Five particles on a line with contact forces, of masses 1, 1, 1, 2 and 2

In the 1D continuum (ħ = 1), five particles with masses 1, 1, 1, 2 and 2 have
H = p₁²/2 + p₂²/2 + p₃²/2 + p₄²/4 + p₅²/4 − δ(x₁₂) − δ(x₁₃) − δ(x₁₄) − δ(x₁₅) − δ(x₂₃) − δ(x₂₄) − δ(x₂₅) − δ(x₃₄) − δ(x₃₅) − δ(x₄₅).
E is the bottom of the spectrum at zero total momentum, with no exchange symmetry imposed. Here xᵢⱼ = xᵢ − xⱼ.

Final and intermediate bounds are rounded outwards (lower ones down, upper ones up). Percentage gaps come from the printed bounds.

1. Pairs. If the momentum k is conjugate to a separation x, the lowest level of ak² − gδ(x) is −g²/(4a). A sum of such terms is at least the sum of their minima, and repulsions can be dropped. If each particle splits its kinetic energy equally among its pairs, they get a = 1/4, 1/4, 3/16, 3/16, 1/4, 3/16, 3/16, 3/16, 3/16, 1/8, and E ≥ −(3/(1/4) + 6/(3/16) + 1/(1/8))/4 = −13.

2. Local energy. The kinks of ψ = exp(−(1/6)(3|x₁₂| + 3|x₁₃| + 4|x₁₄| + 4|x₁₅| + 3|x₂₃| + 4|x₂₄| + 4|x₂₅| + 4|x₃₄| + 4|x₃₅| + 6|x₄₅|)) cancel every δ. With the particles in a given order, ψ decays along each gap at a rate that sums the coefficients across it. Let Q = Σ (change of rate at a particle)²/(its mass). With rates in units of 1/6, Hψ/ψ = −(1/72)Q. Up to symmetry, with relative multiplicities marked ×, the orders are
12345 (×2): rates 14, 22, 24, 18; Q = 14² + 8² + 2² + 6²/2 + 18²/2 = 444
12435 (×2): rates 14, 22, 24, 18; Q = 14² + 8² + 2²/2 + 6² + 18²/2 = 460
12453 (×2): rates 14, 22, 24, 14; Q = 14² + 8² + 2²/2 + 10²/2 + 14² = 508
14235 (×2): rates 14, 24, 24, 18; Q = 14² + 10²/2 + 6² + 18²/2 = 444
14253: rates 14, 24, 24, 14; Q = 14² + 10²/2 + 10²/2 + 14² = 492
41235: rates 18, 24, 24, 18; Q = 18²/2 + 6² + 6² + 18²/2 = 396
By Barta's inequality the worst order, 12453, gives E ≥ −(1/72)·508 = −127/18 ≥ −7.056.

3. The same ψ as a trial state. An order's weight is its relative multiplicity (1 unless marked) over the product of its rates:
Σ weights = 2/133056 + 2/133056 + 2/103488 + 2/145152 + 1/112896 + 1/186624 ≤ 0.000077384,
Σ weights·Q = 888/133056 + 920/133056 + 1016/103488 + 888/145152 + 492/112896 + 396/186624 ≥ 0.036003,
so E ≤ −(1/72)·0.036003/0.000077384 ≤ −6.461.

Result: −7.056 ≤ E ≤ −6.461. Relative to the trial state's total binding, 6.461, the gaps are 101% (equal shares) and 9.2% (local energy). Orders equivalent to 12453 hold 25.0% of ψ².

The same argument bounds each pair of fragments. Their largest Q add up to one of these values, each shown for one split:
2345 and 1: 11² + 6²/2 + 6²/2 + 11² = 278
1235 and 4: 10² + 4² + 4²/2 + 10² = 224
345 and 12: 8² + 2²/2 + 10²/2 + 3² + 3² = 134
235 and 14: 7² + 7² + 4² + 4²/2 = 122
123 and 45: 6² + 6² + 6²/2 + 6²/2 = 108
So the break-up threshold is at least −(1/72)·278 ≥ −3.862, and the cluster is bound by at least 2.599.

Second case. Five particles with masses 1, 1, 1, 2 and 2 have
H = p₁²/2 + p₂²/2 + p₃²/2 + p₄²/4 + p₅²/4 − 2δ(x₁₂) − 2δ(x₁₃) − 2δ(x₁₄) − 2δ(x₁₅) − 2δ(x₂₃) − 2δ(x₂₄) − 2δ(x₂₅) − 2δ(x₃₄) − 2δ(x₃₅) − δ(x₄₅).

1. Pairs. If each particle splits its kinetic energy equally among its pairs, they get a = 1/4, 1/4, 3/16, 3/16, 1/4, 3/16, 3/16, 3/16, 3/16, 1/8, and E ≥ −(3·4/(1/4) + 6·4/(3/16) + 1/(1/8))/4 = −46.

2. Local energy. The kinks of ψ = exp(−(1/3)(3|x₁₂| + 3|x₁₃| + 4|x₁₄| + 4|x₁₅| + 3|x₂₃| + 4|x₂₄| + 4|x₂₅| + 4|x₃₄| + 4|x₃₅| + 3|x₄₅|)) cancel every δ. With rates in units of 1/3, Hψ/ψ = −(1/18)Q. Up to symmetry, with relative multiplicities marked ×, the orders are
12345 (×2): rates 14, 22, 24, 15; Q = 14² + 8² + 2² + 9²/2 + 15²/2 = 417
12435 (×2): rates 14, 22, 21, 15; Q = 14² + 8² + 1²/2 + 6² + 15²/2 = 409
12453 (×2): rates 14, 22, 21, 14; Q = 14² + 8² + 1²/2 + 7²/2 + 14² = 481
14235 (×2): rates 14, 21, 21, 15; Q = 14² + 7²/2 + 6² + 15²/2 = 369
14253: rates 14, 21, 21, 14; Q = 14² + 7²/2 + 7²/2 + 14² = 441
41235: rates 15, 21, 21, 15; Q = 15²/2 + 6² + 6² + 15²/2 = 297
By Barta's inequality the worst order, 12453, gives E ≥ −(1/18)·481 = −481/18 ≥ −26.73.

3. The same ψ as a trial state.
Σ weights = 2/110880 + 2/97020 + 2/90552 + 2/92610 + 1/86436 + 1/99225 ≤ 0.00010399,
Σ weights·Q = 834/110880 + 818/97020 + 962/90552 + 738/92610 + 441/86436 + 297/99225 ≥ 0.042640,
so E ≤ −(1/18)·0.042640/0.00010399 ≤ −22.77.

Result: −26.73 ≤ E ≤ −22.77. Relative to the trial state's total binding, 22.77, the gaps are 102% (equal shares) and 17.4% (local energy). Orders equivalent to 12453 hold 21.2% of ψ².

The same argument bounds each pair of fragments. Their largest Q add up to one of these values, each shown for one split:
2345 and 1: 11² + 3²/2 + 3²/2 + 11² = 251
1235 and 4: 10² + 4² + 4²/2 + 10² = 224
345 and 12: 8² + 1²/2 + 7²/2 + 3² + 3² = 107
235 and 14: 7² + 7² + 4² + 4²/2 = 122
123 and 45: 6² + 6² + 3²/2 + 3²/2 = 81
So the break-up threshold is at least −(1/18)·251 ≥ −13.95, and the cluster is bound by at least 8.82.

Third case. Five particles with masses 1, 1, 1, 2 and 2 have
H = p₁²/2 + p₂²/2 + p₃²/2 + p₄²/4 + p₅²/4 − 2δ(x₁₂) − 2δ(x₁₃) − δ(x₁₄) − 2δ(x₁₅) − 2δ(x₂₃) − δ(x₂₄) − 2δ(x₂₅) − δ(x₃₄) − 2δ(x₃₅) − δ(x₄₅).

1. Pairs. If each particle splits its kinetic energy equally among its pairs, they get a = 1/4, 1/4, 3/16, 3/16, 1/4, 3/16, 3/16, 3/16, 3/16, 1/8, and E ≥ −(3·4/(1/4) + 3/(3/16) + 3·4/(3/16) + 1/(1/8))/4 = −34.

2. Local energy. The kinks of ψ = exp(−(1/3)(3|x₁₂| + 3|x₁₃| + 2|x₁₄| + 4|x₁₅| + 3|x₂₃| + 2|x₂₄| + 4|x₂₅| + 2|x₃₄| + 4|x₃₅| + 3|x₄₅|)) cancel every δ. With rates in units of 1/3, Hψ/ψ = −(1/18)Q. Up to symmetry the orders are
12345: rates 12, 18, 18, 15; Q = 12² + 6² + 3²/2 + 15²/2 = 297
12354: rates 12, 18, 18, 9; Q = 12² + 6² + 9²/2 + 9²/2 = 261
12435: rates 12, 18, 19, 15; Q = 12² + 6² + 1²/2 + 4² + 15²/2 = 309
12453: rates 12, 18, 19, 12; Q = 12² + 6² + 1²/2 + 7²/2 + 12² = 349
12534: rates 12, 18, 17, 9; Q = 12² + 6² + 1²/2 + 8² + 9²/2 = 285
12543: rates 12, 18, 17, 12; Q = 12² + 6² + 1²/2 + 5²/2 + 12² = 337
14235: rates 12, 17, 19, 15; Q = 12² + 5²/2 + 2² + 4² + 15²/2 = 289
14253: rates 12, 17, 19, 12; Q = 12² + 5²/2 + 2² + 7²/2 + 12² = 329
15234: rates 12, 19, 17, 9; Q = 12² + 7²/2 + 2² + 8² + 9²/2 = 277
41235: rates 9, 17, 19, 15; Q = 9²/2 + 8² + 2² + 4² + 15²/2 = 237
By Barta's inequality the worst order, 12453, gives E ≥ −(1/18)·349 = −349/18 ≥ −19.39.

3. The same ψ as a trial state.
Σ weights = 1/58320 + 1/34992 + 1/61560 + 1/49248 + 1/33048 + 1/44064 + 1/58140 + 1/46512 + 1/34884 + 1/43605 ≤ 0.00022553,
Σ weights·Q = 297/58320 + 261/34992 + 309/61560 + 349/49248 + 285/33048 + 337/44064 + 289/58140 + 329/46512 + 277/34884 + 237/43605 ≥ 0.066349,
so E ≤ −(1/18)·0.066349/0.00022553 ≤ −16.34.

Result: −19.39 ≤ E ≤ −16.34. Relative to the trial state's total binding, 16.34, the gaps are 108% (equal shares) and 18.7% (local energy). Orders equivalent to 12453 hold 9.0% of ψ², and those equivalent to 12534, with the largest weight, hold 13.4%.

The same argument bounds each pair of fragments. Their largest Q add up to one of these values, each shown for one split:
2345 and 1: 9² + 3²/2 + 3²/2 + 9² = 171
1235 and 4: 10² + 4² + 4²/2 + 10² = 224
1234 and 5: 8² + 2² + 2²/2 + 8² = 134
345 and 12: 6² + 1²/2 + 7²/2 + 3² + 3² = 79
235 and 14: 7² + 7² + 2² + 2²/2 = 104
234 and 15: 5² + 5² + 4² + 4²/2 = 74
123 and 45: 6² + 6² + 3²/2 + 3²/2 = 81
So the break-up threshold is at least −(1/18)·224 ≥ −12.45, and the cluster is bound by at least 3.89.